Frustrating spins 5/2 on a 6-site fragment of the face-centred cubic lattice

All 6 sites have spin s = 5/2. H = Σ J Sᵢ·Sⱼ over 10 bonds:
J = 3 on 1–2, 1–3, 2–4, 3–4
J = 1 on 4–5, 4–6
J = x on 2–3, 2–5, 3–6, 5–6
As x rises from 0, bound the first point x* at which the ground state's total spin changes.

Bounds are rounded outwards (lower ones down, upper ones up), and the intercepts and slopes of the states' lines are rounded up. Percentages come from the printed bounds.

Write H = A + xB. For x ≤ 0, Lieb–Mattis applies to the sublattices {1,4} and {2,3,5,6}, of spins 2×5/2 = 5 and 4×5/2 = 10, so S = 5. Let E be the lowest energy with S = 5, and F that of the other 15 sectors. Certified diagonalization (0.4 s) gives, at x = 0:
S | multiplets | energy ≥ | slope ⟨B⟩ ≤
1 | 315 | −91.375 | 0.495
2 | 475 | −93.200 | 4.713
3 | 575 | −95.206 | 9.986
4 | 609 | −97.314 | 16.289
5 | 581 | −99.489 | 23.614
6 | 505 | −92.631 | 22.391
7 | 405 | −83.657 | 21.549
8 | 300 | −72.236 | 21.165
The 8 sectors left out have energy ≥ −90.001.

Split B into solvable pieces, with S(…) summing spins:
  S(2,6)·S(3,5) ≥ −5×(5 + 1) = −30
So B ≥ −30. By Weyl, F ≥ −97.314 − 30x while E's state at x = 0 gives E ≤ −99.488 + 23.614x, so x* ≥ 2.174/53.614 ≥ 0.0405.

E and F are concave, so they lie above their chords and below their states' lines ⟨A⟩ + x⟨B⟩. The spin holds while one of E's lines is under F's chords, and has changed once one of F's lines is under E's chords. A coarse scan first finds the spin changed at x = 0.5, so start there.
x = 0.5: E ≥ −87.95 with line −99.084 + 22.271x, and F ≥ −91.514 (S = 0) with line −89.713 − 3.601x.
  −99.488 + 23.614x minus F's chord is −2.174 at 0 and 3.833 at 0.5, so x* ≥ 0.5×2.174/6.007 ≥ 0.18.
  S = 4's line from x = 0, −97.313 + 16.289x, minus E's chord is 2.176 at 0 and −1.2185 at 0.5, so x* ≤ 0.5×2.176/3.3945 ≤ 0.33.
x = 0.25: E ≥ −93.64 with line −99.424 + 23.143x, and F ≥ −93.313 (S = 4) with line −97.235 + 15.692x.
  [0, 0.25] is safe: at worst, at 0.25, −93.638 < −93.313.
  −99.424 + 23.143x minus F's chord is −0.32525 at 0.25 and 3.6615 at 0.5, so x* ≥ 0.25 + 0.25×0.32525/3.98675 ≥ 0.270.
  −97.235 + 15.692x minus E's chord is 0.328 at 0.25 and −1.439 at 0.5, so x* ≤ 0.25 + 0.25×0.328/1.767 ≤ 0.297.
x = 0.31: E ≥ −92.2552 with line −99.3802 + 22.9843x, and F ≥ −92.376 (S = 4) with line −97.1855 + 15.5149x.
  −99.3802 + 22.9843x minus F's chord is −0.321125 at 0.25 and 0.120933 at 0.31, so x* ≥ 0.25 + 0.06×0.321125/0.442058 ≥ 0.2935.
  −97.1855 + 15.5149x minus E's chord is 0.333225 at 0.25 and −0.120681 at 0.31, so x* ≤ 0.25 + 0.06×0.333225/0.453906 ≤ 0.2941.

So 0.2935 ≤ x* ≤ 0.2941. The width is 0.20% of the lower end, and Weyl's bound reached 14% of that end. To first order in x, S = 4 would cross at (−97.314 + 99.489)/(23.614 − 16.289) ≈ 0.297. Classical spins start to cant near 0.326. Further diagonalization finds a ground state with S = 4 at x = 0.295; S = 0 at x = 0.5, 1 and 1.5; S = 1 at x = 2; S = 2 at x = 3; S = 3 at x = 5; S = 4 at x = 10.